A wire network of five cells at flux 2/5 per square

· 1 2
3 4 ·
5 · ·

Equal digits mark the unit squares of one cell, and thin wires follow the cells' outlines. With f = 2/5 flux quanta per square, bound the lowest eigenvalue λ of (−i d/ds − a)², where a is the vector potential along a wire and junctions are Kirchhoff. In a superconductor, λ sets the Little–Parks shift of Tc.

Bounds are rounded outwards (lower ones down, upper ones up). Percentages come from the printed bounds.

From the picture's lower left corner, the junctions are at A(2, 3), B(1, 2), C(2, 2), D(0, 1), E(1, 1). A ring of length P whose flux is δ from an integer costs at least (2πδ/P)². Share out each wire's kinetic energy among rings:

cells enclosed | wires | P | flux | level | share | share×level ≥
1 | AB AC BC | 4 | 2/5 | π²/25 | 1/2 | 0.197
2 | AC AC′ | 4 | 2/5 | π²/25 | 1/2 | 0.197
3 | BD BE DE | 4 | 2/5 | π²/25 | 1/2 | 0.197
4 | BC BE CE | 4 | 2/5 | π²/25 | 1/2 | 0.197
5 | DE DE′ | 4 | 2/5 | π²/25 | 1/2 | 0.197

No wire's shares may exceed 1 in all, and each wire collects share×level from every ring through it. The phase θ is for later.

wire | cells beside it | ℓ | θ = 2πf∫x dy | share used | cost per probability
AB | 1 | 2 | −4π/5 | 1/2 | 0.197
AC | 1, 2 | 1 | −8π/5 | 1 | 0.197 + 0.197 = 0.394
AC′ | 2 | 3 | −12π/5 | 1/2 | 0.197
BC | 1, 4 | 1 | 0 | 1 | 0.197 + 0.197 = 0.394
BD | 3 | 2 | 0 | 1/2 | 0.197
BE | 3, 4 | 1 | −4π/5 | 1 | 0.197 + 0.197 = 0.394
CE | 4 | 2 | −8π/5 | 1/2 | 0.197
DE | 3, 5 | 1 | 0 | 1 | 0.197 + 0.197 = 0.394
DE′ | 5 | 3 | 4π/5 | 1/2 | 0.197

The cheapest wire bounds the whole, so λ ≥ 0.197, set by AB, AC′, BD, CE and DE′. From above, London's trial state has constant modulus. If its phase winds (1, 0, 1, 0, 0) times around the cells, its loop currents 2πj obey Kirchhoff's equations, with lengths as resistances and winding − flux as the source:

4j₁ − j₂ − j₄ = 1 − 2/5
−j₁ + 4j₂ = −2/5
4j₃ − j₄ − j₅ = 1 − 2/5
−j₁ − j₃ + 4j₄ = −2/5
−j₃ + 4j₅ = −2/5

Thus j = (16, −9, 16, −5, −9)/130, and Σj×(right side) = 71/325. Times 4π², over the total length 16, this gives λ ≤ 0.5391. The windings (0, 0, 0, 1, 0) give the next-lowest value, 0.6055.

Solving on each wire gives an exact count. The levels below k² number Σ⌊kℓ/π⌋ plus the negative pivots of the Hermitian matrix with diagonal Σ cot kℓ and off-diagonals −Σexp(iθ)/sin kℓ.

Here every kℓ is below π, so only the pivots count.

k | pivots, A to E | count
0.673 | 1.00, 1.92, 1.12, 0.349, 0.0045 | 0
0.6731 | 1.00, 1.91, 1.12, 0.348, −0.00058 | 1

The count gives 0.45292 ≤ λ ≤ 0.45307. The rings reach 43% of that upper bound, and London's exceeds it by 19%.

The three methods at this and other fields:

flux f | rings' bound, best shares | λ | London's bound | windings
1/20 | 0.00900 | 0.0131 to 0.0132 | 0.0132 | (0, 0, 0, 0, 0)
1/10 | 0.0360 | 0.0524 to 0.0525 | 0.0527 | (0, 0, 0, 0, 0)
1/5 | 0.137 | 0.206 to 0.207 | 0.211 | (0, 0, 0, 0, 0)
3/10 | 0.176 | 0.366 to 0.367 | 0.475 | (0, 0, 0, 0, 0)
2/5 | 0.197 | 0.45292 to 0.45307 | 0.540 | (1, 0, 1, 0, 0)
1/2 | 0.342 | 0.456 to 0.457 | 0.558 | (0, 1, 0, 1, 1)